The kinetic energy of vinylene carbonate from energy bounds alone

Vinylene carbonate, C₃H₂O₃, is the planar ring O–C(O)–O–CH–CH, numbered 1 to 5 in that order, with O6 on C2. The ring atoms lie on a circle in the yz plane, with z pointing from its centre to C2 and numbers increasing from +z towards +y, and outside bonds are radial. Its bonds, and their symmetric copies, are O1–C2 = 1.37, O3–C4 = 1.36, C4–C5 = 1.35, C2–O6 = 1.19 and C–H = 1.09 Å. Ĥ is the Coulomb Hamiltonian of 8 π electrons (36 more are frozen) in 6 orbitals: π₁² π₂² π₃² π₄² of Hartree–Fock (RHF) in cc-pVDZ, and the 2 virtual π combinations closest to the STO-3G space. Its rounded integrals define a finite-basis problem, not the continuum one. Energies are in mEh, with totals counted from E(RHF) = −339.356 Eh. The Fock levels are π₁ −727 (28% each on O1 and O3), π₂ −592 (46% each on O1 and O3), π₃ −533 (57% on O6), π₄ −362 (33% each on C4 and C5), π₅ 250 (46% each on C4 and C5) and π₆ 259 (60% on C2). Percentages are uncertified weights of orbitals on atoms and, below, of vectors in excitations i → a of the RHF determinant (only the largest are listed).

ψ is the lowest of 57 ¹A₁ states (in C₂v), and A is the kinetic energy, ½Σp² over the 8 active electrons (in Eh). Operators are projected on these states. Enclose ⟨A⟩ in ψ from the concavity of the lowest energy of Ĥ + λA, using a sharp floor under the second level and these trial states, found anew at each λ in fixed orbitals: Ritz vectors in the Hartree–Fock determinant's Krylov spaces. Bounds are rounded outwards. Widths are taken from the printed bounds; other table entries, intermediate steps and diagnostics use unrounded values.

As exceptions, the worked example's bounds on ⟨A⟩, its δ, each λ* and ratios quoted in the text come from the printed numbers. The Ritz bound U is rounded up, and Temple's L down.

Shell by shell, RHF gives 2×1.685 (π₁) + 2×2.276 (π₂) + 2×1.859 (π₃) + 2×1.653 (π₄) ≈ 14.95. A's spectrum lies between A₋ = 13.1 and A₊ = 20.58. With ψ as a trial state, the lowest ¹A₁ level of Ĥ + λ(A − 14.9) obeys E₀(λ) ≤ E₀(0) + λ(⟨A⟩ − 14.9). So ⟨A⟩ is enclosed by a Ritz bound U ≥ E₀(0) and Temple's L = E − σ²/(β − E) ≤ E₀(±λ), where E and σ are a trial state's mean energy and spread. β is the second level (at λ = 0, 87% π₄ → π₆) rounded down, and is proved by an untimed Cholesky factorization after lifting the lowest state. λ is in mEh per Eh.

Krylov 4 (4 functions) has U = −49.501. At λ = 20, L = −48.6885 − 14.870²/(368 + 48.6885) ≈ −49.220, so ⟨A⟩ ≥ 14.9 + (−49.220 + 49.501)/20 ≈ 14.91. At λ = −20, L = −52.4597 − 17.487²/(320 + 52.4597) ≈ −53.281, so ⟨A⟩ ≤ 14.9 + (−49.501 + 53.281)/20 ≈ 15.09.
λ | E | σ | β | L | ⟨A⟩
−100 | −88.964 | 31.2 | 198 | −92.347 | ≤ 15.33
−50 | −61.260 | 21.6 | 279 | −62.635 | ≤ 15.17
−20 | −52.460 | 17.5 | 320 | −53.281 | ≤ 15.09
−10 | −50.703 | 16.5 | 333 | −51.409 | ≤ 15.10
−5 | −50.034 | 16.0 | 339 | −50.695 | ≤ 15.14
0 | −49.502 | 15.7 | 345 | −50.123 | –
5 | −49.103 | 15.4 | 351 | −49.693 | ≥ 14.86
10 | −48.836 | 15.1 | 356 | −49.401 | ≥ 14.91
20 | −48.688 | 14.9 | 368 | −49.220 | ≥ 14.91
50 | −51.186 | 15.6 | 398 | −51.730 | ≥ 14.85
100 | −64.235 | 19.9 | 440 | −65.018 | ≥ 14.74

Summed over excited states, the uncertified curvature −E₀″(0) is χ = 2×0.257²/395 (87% π₄ → π₆) + 2×0.583²/516 (74% π₃ → π₆) + 2×0.637²/561 (80% π₂ → π₅) + 2×0.654²/657 (68% π₁ → π₆) + … ≈ 0.00545. If the uncertainty δ = U − L(0) = 0.622 and χ stayed constant, ±λ would give a width of 2δ/λ + χλ, which is least, 0.16, at λ* = √(1.244/0.00545) ≈ 15. Of the actual 0.18, rounding aside, about 62% comes from curvature, 26% from the errors of L and the rest from the error of U. Upper bounds E cannot replace L: doing so at λ = ±0.5 would claim [14.9917, 14.9944], and miss the true 14.9956.

For each trial space, trying round λ in a range set by λ*, the excitation gap and A's spread, and with the width in units of 0.0504, the distance from RHF's 14.9452 to the uncertified true 14.9956:
trial | dimension | ms each | δ | λ* | best λ tried | lower | upper | width
RHF | 1 | <0.1 | 130 | 220 | 200, −100 | 13.7 | 18.1 | 87
Krylov 2 | 2 | <0.1 | 17 | 79 | 100, −50 | 14.5 | 15.7 | 24
Krylov 4 | 4 | 0.1 | 0.62 | 15 | ±20 | 14.91 | 15.09 | 3.6
Krylov 6 | 6 | 0.2 | 0.034 | 3.5 | ±5 | 14.975 | 15.017 | 0.83
Krylov 8 | 8 | 0.2 | 0.0015 | 0.74 | ±1 | 14.9913 | 14.9998 | 0.17

From Krylov 4 to Krylov 8, δ shrinks 410-fold and the width 21-fold. The RHF value, 14.94516, is first excluded by Krylov 6, and Krylov 8 proves that correlation in this space raises ⟨A⟩ by 0.0461 to 0.0547 Eh. Of the uncertified shift, 0.0504, changes of occupation (chiefly π₁ −0.010, π₃ −0.036, π₄ −0.064, π₅ +0.072 and π₆ +0.042) supply 0.0896. The other −0.0392 is off-diagonal, A_pq times the density matrix, with its largest terms from π₁–π₆ (2×0.708×(−0.0278) ≈ −0.039), π₃–π₆ (2×0.345×(−0.0357) ≈ −0.025) and π₁–π₄ (2×0.438×0.0152 ≈ 0.013).